Choosing moments to bound the energy of a ring of 10 sites in the Hubbard model

The 10 sites have one orbital each, and the 10 bonds are 1–2–…–10 and 1–10. The Hamiltonian is H = −t Σ hᵢⱼ + U Σ nᵢ↑nᵢ↓, where hᵢⱼ = Σσ (c†ᵢσ cⱼσ + h.c.) hops along a bond. Here t = 1 and U = 4, so energies are in units of t.

E₀ is the lowest energy of this finite lattice model with eight electrons. Which of 11 families of constraints raise a lower bound on it most cheaply?

Bounds are rounded outwards (lower ones down, upper ones up), and in the table of candidates, shares between 1.5% and 2% are rounded down. Unless stated otherwise, gaps and percentages come from the printed numbers.

The one-electron levels are ±2, ±1.618 (twice) and ±0.618 (twice), so eight free electrons leave an open shell, with two in the two orbitals at −0.618, at a total of −11.71. With the interaction, the best determinant found, which breaks spin symmetry with |n↑ − n↓| up to 0.71, gives E₀ ≤ −6.288, and a Lanczos vector of spin 1 over 44,100 determinants gives E₀ ≤ −7.647. Their difference, 1.359, serves as the correlation energy.

A ground state makes the matrix ⟨A†B⟩ positive semidefinite for A, B in any list of operators, and has ⟨A†(Σnᵢ − 8)⟩ = 0, so the least ⟨H⟩ under these conditions is a lower bound. The first list has 1, cᵢσ, nᵢ, nᵢ↑nᵢ↓, cᵢ↑cᵢ↓, the spins Sᵢ and their adjoints. Averaging over spin rotations and the 20 permutations of the sites that preserve H leaves 32 unknown moments, and the bound is −11.709, which up to rounding is no better than dropping the interaction. No state has the optimal moments found. They make site 1 empty, single and double with probabilities p₀ = 0.200, p₁ = 0.800 and p₂ = 0.000, for which Cauchy–Schwarz limits √(⟨h₁₂⟩² + ⟨h₁,₁₀⟩²) to √(8p₁)(√p₀ + √p₂) = 1.13, yet they have √(1.171² + 1.171²) = 1.66.

At site 1 the equations of motion are
  [c₁↑, H] = −c₂↑ − c₁₀↑ + 4n₁↓c₁↑,
  [n₁↓c₁↑, H] = 4n₁↓c₁↑ − (n₁↓c₂↑ − S⁻₁c₂↓ + c†₂↓c₁↑c₁↓) − (n₁↓c₁₀↑ − S⁻₁c₁₀↓ + c†₁₀↓c₁↑c₁↓).
They suggest some of these 11 candidates, each taken together with adjoints, spin-rotated images and i ↔ j:
- Hubbard operators: nᵢ↓cᵢ↑ on the 10 sites
- bond hops: c†ᵢσ cⱼσ′ on the 10 bonds
- bond pairs: cᵢσ cⱼσ′ on the 10 bonds
- spin-dressed electrons: Sᶻᵢcⱼ↑ + S⁻ᵢcⱼ↓ on the 10 bonds
- charge-dressed electrons: nᵢcⱼ↑ on the 10 bonds
- pair-dressed holes: c†ⱼ↓cᵢ↑cᵢ↓ on the 10 bonds
- spin-3/2 operators: S⁺ᵢcⱼ↓ on the 10 bonds
- exchange operators: Sᵢ·Sⱼ on the 10 bonds
- distant hops: c†ᵢσ cₖσ′ on the 10 pairs i, k two bonds apart
- distant pairs: cᵢσ cₖσ′ on the 10 pairs i, k two bonds apart
- four-site density matrices: ρ ⪰ 0 on the 10 connected sets of four

Each round tries every candidate left. The table gives the share of the remaining gap that it closes, and in brackets the moments that it adds. Of those that close at least 2% and a third of the round's largest share, the best per added moment is kept. A row ends when its family is kept. We stop after six rounds. Figures for sets whose bounds aren't printed use unrounded values.

candidate | round 1 | round 2 | round 3 | round 4 | round 5 | round 6
Hubbard operators | 66% (10)
bond hops | 63% (32) | 9% (31) | 1% (29) | 9% (18)
bond pairs | 14% (15) | 0% (14) | 0% (13) | 3% (8) | <0.1% (8) | 1% (8)
spin-dressed electrons | 0% (24) | 54% (30)
charge-dressed electrons | 11% (24) | 20% (30) | 7% (44) | 7% (26) | 5% (26)
pair-dressed holes | 38% (23) | 3% (30) | 2% (44) | 3% (26) | 1.8% (26) | 10% (36)
spin-3/2 operators | 0% (18) | 0% (16) | 2% (11) | 0% (8) | 0% (8) | 0% (8)
exchange operators | 0% (13) | 0% (13) | 0% (13) | 0% (7) | <0.1% (10) | <0.1% (10)
distant hops | 0% (35) | 0% (34) | 0% (31) | 0% (24) | 1% (36) | 1% (36)
distant pairs | 0% (16) | 0% (15) | <0.1% (15) | 0% (11) | 0% (11) | 0% (11)
four-site density matrices | 82% (452) | 65% (446) | 48% (432)

round | added | moments | largest block | seconds for the kept set | E₀ ≥ | gap/correlation energy
1 | Hubbard operators | 42 | 6 | 0.05 | −9.033 | 102%
2 | spin-dressed electrons | 72 | 11 | 0.07 | −8.289 | 47%
3 | four-site density matrices | 504 | 20 | 1.2 | −7.983 | 25%
4 | bond hops | 522 | 20 | 1.1 | −7.953 | 23%
5 | charge-dressed electrons | 548 | 20 | 1.1 | −7.938 | 21%
6 | pair-dressed holes | 584 | 21 | 1.2 | −7.908 | 19%

The spin-dressed electrons work together with the Hubbard operators: they raise the bound by under 0.001 in round 1, but by 0.744 in round 2. Once the Hubbard operators are in, the gain from bond hops falls from 2.555 to 0.123. Leaving one family out of the final set multiplies its gap by 1.24 (Hubbard operators), 1.40 (spin-dressed electrons), 2.0 (four-site density matrices), 1.03 (bond hops), 1.15 (charge-dressed electrons) and 1.11 (pair-dressed holes).

Here are some uncertified moments of the optima found, beside the symmetry-averaged trial state's. Spin correlations are left out where the energy needn't fix them yet.

moment | round 1 | round 2 | round 6 | trial state
⟨n₁↑n₁↓⟩ | 0.037 | 0.050 | 0.057 | 0.061
⟨h₁₂⟩ | 1.050 | 1.030 | 1.020 | 1.008
⟨S₁·S₂⟩ | – | −0.252 | −0.210 | −0.196

With the multipliers checked in interval arithmetic, the families kept give −7.908 ≤ E₀ ≤ −7.647. For other values of U, here is the bracket with the first list and Hubbard operators, and the share of it that one more family closes.

U | −8 | −2 | 1 | 2 | 8 | 16
E₀ ≤ | −35.115 | −15.869 | −10.339 | −9.224 | −6.076 | −5.006
E₀ ≥ | −35.901 | −16.487 | −10.732 | −9.996 | −8.079 | −7.387
bond hops | 0% | 0.1% | 0.2% | 4% | 8% | 2%
bond pairs | 0% | 0% | 0% | 0% | 0% | 0%
spin-dressed electrons | 21% | 19% | 54% | 53% | 56% | 57%
charge-dressed electrons | 34% | 22% | 11% | 14% | 29% | 41%
pair-dressed holes | 12% | 5% | 1% | 1% | 2% | 0.5%
spin-3/2 operators | 0% | 0% | 0% | 0% | 0% | 0%
exchange operators | 0% | 0% | 0% | 0% | 0% | 0%
distant hops | 0% | 0% | 0% | 0% | 0% | 0%
distant pairs | 0% | 0% | 0% | 0% | 0% | 0%
four-site density matrices | 74% | 45% | 53% | 58% | 73% | 82%